Slowest relaxation of a stirred mixture of 4 species

N particles react by
A + B ⇌ 2B, k = 1 forward, 2 back
A + B ⇌ C + D, k = 1 forward, 1 back
A + C ⇌ 2C, k = 1 forward, 1 back
A + D ⇌ 2C, k = 2 forward, 1 back
A + D ⇌ 2D, k = 1 forward, 2 back
2B ⇌ C + D, k = 2 forward, 1 back
at rates k·nn′/N, or k·n(n − 1)/N for like reactants. Bound the master equation's least nonzero decay rate Δ, over all compositions, as N → ∞.

All bounds are rounded outwards (lower ones down, upper ones up). The percentage width comes from the printed bounds.

Write dp/dt = −Hp/N. Detailed balance holds at A:B:C:D = 2:1:2:1, so H is similar to a sum of positive terms hᵢⱼ, one for each pair of particles. Two particles: H = [[2,−4,−1], [−1,8,−1], [−1,−4,2]] on AB,BB,CD; H = [[1,0,−2,0], [0,3,−2,−4], [−1,−2,4,0], [0,−1,0,4]] on AC,AD,CC,DD; and H = 0 on any other pair. So a pair term has norm 9.

Upper bounds. The fractions obey a′ = −2ab − ac − 3ad + 2b² + 2c² + cd + 2d², b′ = −6b² + 3cd, c′ = ab + ac + 4ad + 2b² − 3c² − 2cd, d′ = ab − ad + 2b² + c² − 2cd − 2d². Near an equilibrium, linear observables are eigenfunctions up to an error of order 1/√N, so each nonzero eigenvalue x of the linearized dynamics is at least Δ. Among the species present, its matrix is minus the Jacobian. For absent species it is instead minus the rate matrix of one such particle in that background, which counts as lost when a reaction leaves two of them. For example, by composition A:B:C:D,
1:0:0:0 has [[0,0,0,0], [0,2,0,0], [0,0,1,0], [0,0,0,3]], x(x − 1)(x − 2)(x − 3) = 0, so Δ ≤ 1.
2:1:2:1 has [[7,0,−7,0], [0,12,−3,−6], [−7,−6,12,−4], [0,−6,−2,10]]/6, x(36x³ − 246x² + 511x − 294) = 0, so Δ ≤ 0.9479.

Lower bounds. H² sums products of pair terms that coincide (≥ 0), share one particle (T) or are disjoint (R ≥ 0). If T + tR ≥ κH for n particles and some fixed t, averaging over the n-subsets of N particles gives T + tR(n − 3)/(N − 3) ≥ κH(N − 2)/(n − 2). For large N the left side is at most H², so Δ ≥ κ/(n − 2).

Lower bounds on Δ as n grows. Knabe's version uses only the n-particle gap ε and the pair term's norm, and the other columns are κ/(n − 2):
n | largest matrix | gap ε of H ≥ | Knabe (ε − 9)/(n − 2) | t = 0 | t = 1 | t = 100 | seconds
3 | 19 | 0.539 | none | fails (≈ −4.5) | fails (≈ −4.5) | fails (≈ −4.5) | 0.02
4 | 34 | 1.027 | none | fails (≈ −1.9) | fails (≈ −1.4) | fails (≈ −0.083) | 0.02
5 | 55 | 1.492 | none | fails (≈ −1.2) | fails (≈ −0.76) | 0.754 | 0.02
7 | 119 | 2.565 | none | fails (≈ −0.69) | fails (≈ −0.25) | 0.894 | 0.05
10 | 285 | 4.697 | none | fails (≈ −0.38) | 0.0856 | 0.931 | 0.3

So 0.931 ≤ Δ ≤ 0.9479, a width of 1.8% of the upper bound. A worst state (uncertified) at n = 10, t = 100 has mean composition 36:17:29:18%, against 33:17:33:17% for the best equilibrium above.